The head of the 2 ← 0 band of ³¹P¹H

For the ³Σ⁻ state of ³¹P¹H, with electron spin ignored, let ρ = r/(1.425 Å) > 0 be the scaled bond length and z = 1 − 1/ρ. At rotational quantum number J, in cm⁻¹,

H_J = 8.505(−d²/dρ² + J(J + 1)/ρ²) + V, V = 166100z² − 55000z³ − 175000z⁴ − 154000z⁵ + 780000z⁶.

The constant B = 8.505 belongs to the reduced mass 0.97607 u. V was fitted to CCSD(T)/def2-TZVPP energies from 1.13 to 2.04 Å (rms error 10 cm⁻¹ about its unrounded minimum) and made to keep a single well outside that range; the rounded numbers define H_J.

Its eigenvalues are E(v, J), v = 0, 1, …. The R branch has lines R(J) = E(2, J + 1) − E(0, J). Find a J at which they stop rising and turn back, and prove it. All claims are about this model, not about experiment.

Bounds, including derived ones, are rounded outwards (lower ones down, upper ones up). Widths come from the rounded bounds, not all of which are printed.

An uncertified grid solution has rotational constants B₀ = 8.3813 and B₂ = 7.8777. With m = J + 1 the lines are then near 4467.89 + 16.259m − 0.5036m², highest at J ≈ 15.1. The centrifugal term −4Dm³, with D = 8.505²/166100 = 0.000435, moves this to 14.0, and the grid's own lines peak at J = 14. A proof needs opposite signs for

R(14) − R(13) = E(2, 15) − E(2, 14) − E(0, 14) + E(0, 13),
R(15) − R(14) = E(2, 16) − E(2, 15) − E(0, 15) + E(0, 14).

Upper bounds alone decide neither. Sharp lower bounds up to v = 2 need a rough one on v = 3. Sturm's theorem gives V ≥ 122500(z + 0.002)² − 2 on z < 1. This Kratzer potential has the exact levels 122500·1.002²·(1 − g/n²) − 2, with g = 122500/8.505 = 14403.2922 and n = v + ½ + √(g + (J + ½)²). Hence E(3, 13) ≥ 8279 (n = 124.270618), E(3, 14) ≥ 8493 (n = 124.386485), E(3, 15) ≥ 8721 (n = 124.510504) and E(3, 16) ≥ 8963 (n = 124.642652).

At J = 15, the 3 functions ρ^(135.4 + k) exp(−130ρ), k = 0, 1, 2, have Ritz values θ = 3163.03, 5384.78, 7512.09, rounded up. The residuals (H − θᵢ)φᵢ of the Ritz vectors have the Gram matrix

G ≈ [1653.8, −955.12, 820.14; −955.12, 6519.2, −3756.6; 820.14, −3756.6, 14752].

The distances to 8721 are d = 5558.0, 3336.2, 1208.9. Lehmann's lower bounds are the eigenvalues of the matrix form of Temple's formula,

θᵢδᵢⱼ − Gᵢⱼ/√(dᵢdⱼ) ≈ [3162.73, 0.22, −0.32; 0.22, 5382.82, 1.87; −0.32, 1.87, 7499.88],

namely E(0, 15) ≥ 3162.72, E(1, 15) ≥ 5382.81 and E(2, 15) ≥ 7499.87.

The table's first two rows take their upper bounds from ρ^135.4 to ρ^137.4, times exp(−130ρ), and each later row adds one power at either end. Widths of enclosures are relative to 2B = 17.01, the spacing of lines near the band's origin. Bounds that are not printed are kept to 6 decimals. Lehmann's times leave out optimizing the Kratzer potential and the exponents.

lower bounds | width of E(0, 15) | width of E(2, 15) | R(14) − R(13) | R(15) − R(14) | time
Kratzer | 903% | 3810% | [−802, 806] | [−800, 804] | 100 ms
Lehmann, 3 functions | 1.8% | 72% | [−13, 14] | [−16, 14] | 20 ms
Lehmann, 5 functions | 0.0027% | 57% | [−10, 11] | [−11, 10] | 30 ms
Lehmann, 7 functions | 0.00083% | 0.10% | [0.562, 0.594] | [−0.606, −0.558] | 30 ms
Lehmann, 9 functions | 1.2×10⁻⁵% | 0.041% | [0.573, 0.588] | [−0.586, −0.571] | 40 ms
Lehmann, 11 functions | 5.9×10⁻⁶% | 0.0010% | [0.58002, 0.58043] | [−0.57833, −0.57803] | 40 ms

Both signs are first decided with 7 functions. The last row gives

J | E(0, J) | E(2, J + 1) | R(J)
13 | [2687.216167, 2687.216168] | [7279.33609, 7279.33632] | [4592.119922, 4592.120153]
14 | [2917.163949, 2917.163950] | [7509.86413, 7509.86430] | [4592.700180, 4592.700351]
15 | [3162.791188, 3162.791189] | [7754.91321, 7754.91333] | [4592.122021, 4592.122142]

So the R branch of ³¹P¹H turns back at J = 14, about 125 cm⁻¹ above the band's origin. The rigid estimate 15.1 is 1 line too late, and the corrected one, 14.0, names the right line.

Gaps and ratios use the printed bounds unless stated. Intermediate decimals and uncertified values are each rounded from full precision.